Effective mass along ∇z from the ground state's density, in a hexagonal lattice with space group P6/mmm

In the infinite continuum, H = −∇² + (∇²√ρ)/√ρ has ground state √ρ, where

ρ = 1 − 0.25 C₁
C₁ = [cos x + cos y + cos(x − y)] cos z

The coordinates are the phases of the reciprocal basis vectors, in which ∇² = ∂x² + ∂x∂y + ∂y² + 1.5∂z². For small k along ∇z the lowest band is φ|k|². Bound φ = m/m*, which is also a mean-field condensate's superfluid fraction at this density.

Bounds are rounded outwards (lower ones down, upper ones up). Percentages come from the printed numbers.

For periodic u, the state √ρ exp(iκ(z + u)) has energy κ²J, where J = ⟨ρ|∇(z + u)|²⟩ is a mean over the cell. The best u is exact to order κ², so φ = min J/1.5. Term by term, 0.25 ≤ ρ ≤ 1.75, so φ ≥ 0.25. By Cauchy–Schwarz, any conserved current also gives a lower bound. A uniform one gives φ ≥ 1/⟨1/ρ⟩ ≥ 0.94, and straight streamlines (Leggett) the mean of each line's harmonic mean, φ ≥ 0.94. At fixed z, ρ averages to 1, so no u(z) improves on φ ≤ 1.

Any u has a residual r = ∇·ρ∇(z + u), and correcting it would lower J by exactly ⟨r (−∇·ρ∇)⁻¹ r⟩. Replacing ρ there by its extremes puts the minimum between J − R/0.25 and J − R/1.75, where R = ⟨r (−∇²)⁻¹ r⟩. These five waves are needed, with −∇²f = tf:

wave | t | mean square
f₁ = [cos x + cos y + cos(x − y)] sin z | 2.5 | 3/4
f₂ = sin 2z | 6 | 1/2
f₃ = [cos x + cos y + cos(x − y)] sin 2z | 7 | 3/4
f₄ = [cos(2x − y) + cos(x − 2y) + cos(x + y)] sin 2z | 9 | 3/4
f₅ = [cos 2x + cos 2y + cos(2x − 2y)] sin 2z | 10 | 3/4

∇z·∇C₁ = −1.5 f₁. So u = 0 has r = 0.375 f₁ and R = 0.375²×(3/4)/2.5 ≈ 0.04219, giving 0.887 ≤ φ ≤ 0.984, which gains nothing from below. Next vary u in f₁.

−∇·(C₁∇f₁) = (9/4) f₂ + (7/4) f₃ + (9/4) f₄ + (5/4) f₅

With coefficient c₁, J = 1.5 − 0.5625 c₁ + 1.875 c₁². Near its minimum, u = 0.15 f₁ has J ≈ 1.45781 and
r = 0.084375 f₂ + 0.065625 f₃ + 0.084375 f₄ + 0.046875 f₅.
Then R ≈ 0.00181 (33% from f₄, 33% from f₂, 25% from f₃ and the rest from f₅), so 0.9670 ≤ φ ≤ 0.9712. The best u has the symmetry of ∇z·∇ρ, and all such waves up to a cutoff give:

symmetrized waves in u | J/1.5 ≤ | φ ≥ | φ ≤ | width/(1 − φ) | time
2 with t ≤ 2.5 | 0.9719 | 0.9670 | 0.9712 | 14% | 1 ms
5 with t ≤ 6 | 0.9715 | 0.9680 | 0.9710 | 10% | 1 ms
11 with t ≤ 13 | 0.97058 | 0.97011 | 0.97052 | 1.4% | 0.9 ms
26 with t ≤ 22.5 | 0.970447 | 0.970384 | 0.970438 | 0.18% | 1 ms
58 with t ≤ 40.5 | 0.9704270 | 0.9704225 | 0.9704264 | 0.013% | 2 ms
129 with t ≤ 73.5 | 0.97042548 | 0.97042523 | 0.97042545 | 0.00074% | 3 ms

So 1.03047585 ≤ m*/m ≤ 1.03047610. Second order in ρ − 1 gives 1 − 0.04219/1.5, which is provably too high, by about 4.9% of 1 − φ. Along ∇x, φ lies in [0.9903, 0.9904], so that direction is lighter.

Changing the modulation gives:

ρ | second order | certified φ
1 − 0.125 C₁ | 0.9930 | [0.9928, 0.9929]